Delsarte–Yudin bounds for 31 particles on the sphere S⁶ with the flat-topped repulsion exp(−(r/1.2)⁴)

N = 31 classical particles lie on the unit sphere in ℝ⁷, and r is the chord between two. The energy E sums exp(−(r/1.2)⁴) over all 465 pairs, and E₀ is its minimum. Particles may coincide.

Bounds are rounded outwards (lower ones down, upper ones up). Gaps and the slack on the trial come from the printed bounds.

Write exp(−(r/1.2)⁴) as f(t), with t = x·y = 1 − r²/2. The zonal polynomials of S⁶ are P₁ = t, P₂ = (7t² − 1)/6, P₃ = (3t³ − t)/2, P₄ = (33t⁴ − 18t² + 1)/16, P₅ = (143t⁵ − 110t³ + 15t)/48, … By the addition theorem, each structure factor S_k = 1 + (2/31) Σ_pairs P_k(t) is a sum of squares. For h = Σ c_k P_k,
E = 480.5 c₀ − 15.5 h(1) + Σ_pairs (f − h) + 15.5 Σ_(k≥1) c_k S_k,
so E₀ ≥ 480.5 c₀ − 15.5 h(1) if h ≤ f and c₁, c₂, … ≥ 0. Numerically f = 0.237 + 0.593 P₁ + 0.464 P₂ − 0.0140 P₃ − 0.221 P₄ − 0.105 P₅ + 0.0164 P₆ + … The negative P₃ term rules out h = f.

Linear programs find h, and interval arithmetic proves h ≤ f. The dual optimum (uncertified) gives a particle w partners at each contact point t, and its first negative S_k shows the least degree worth trying next.
degree | t (w) with w ≥ 0.01 | f(t) | lower bound | next S_k ≤ −0.002 (k ≤ 14) | seconds
1 | −0.033 (30) | 0.128 | 59.2 | S₂ = −4.0 | 0.03
2 | −1 (1.1), −0.075 (26.7), 1 (2.1) | 0.0004, 0.108, 1 | 77.76 | – | 0.02

The best of 300 descents puts the particles on 14 sites, to within r = 0.02: 3 sites holding 3 and 11 sites holding 2. Pairs of sites lie at t = −0.996 (×7), −0.056 (×3), −0.025 (×24), −0.002 (×6), 0.002 (×24), 0.029 (×24), 0.064 (×3). Its S_k start 0.0072, 0.067, 0.18, 6.1, 0.14, 3.6. Its verified energy gives 77.76 ≤ E₀ ≤ 79.13. Random positions average 110.16, so the correlation energy (the amount that the upper bound saves) is 31.03. Relative to the correlation energy, the gap is 64% at degree 1 and 4.4% at 2.

A short certificate is exactly
h = 0.1939 + 0.5 P₁ + 0.306 P₂,
with h ≤ f proved on 10 subintervals. It has h(1) = 0.9999 against f(1) = 1, so E₀ ≥ 77.67. Its slack on the trial is 1.46. From unrounded values, the S_k supply 25.9% of that, including S₁ (3.9%) and S₂ (22.0%). The table shares out the rest, assigning the trial's pairs to the nearest local minimum of f − h.
t | P₁, P₂ | f | h | pairs | share of slack
−1 | −1, 1 | 0.0004 | −0.0001 | 34 | 3.3%
−0.075 | −0.075, −0.16 | 0.1076 | 0.1074 | 411 | 70.7%
1 | 1, 1 | 1.0000 | 0.9999 | 20 | 0.1%

The same h gives E₀ ≥ 0.09695N² − 0.49995N for every N.
N | lower | trial's sites × occupancy | upper
29 | 67.03 | 1×3 + 13×2 | 68.13
30 | 72.25 | 2×3 + 12×2 | 73.56
31 | 77.67 | 3×3 + 11×2 | 79.13
32 | 83.27 | 4×3 + 10×2 | 84.83
33 | 89.08 | 5×3 + 9×2 | 90.68

Must particles come close? If all pairs have r ≥ r₀, h ≤ f is only needed there, and degree 14 gives E ≥ 77.96 for r₀ = 0.1, E ≥ 78.53 for r₀ = 0.2 and E ≥ 79.45 for r₀ = 0.3. The last exceeds the upper bound, so every ground state has a pair with r < 0.3.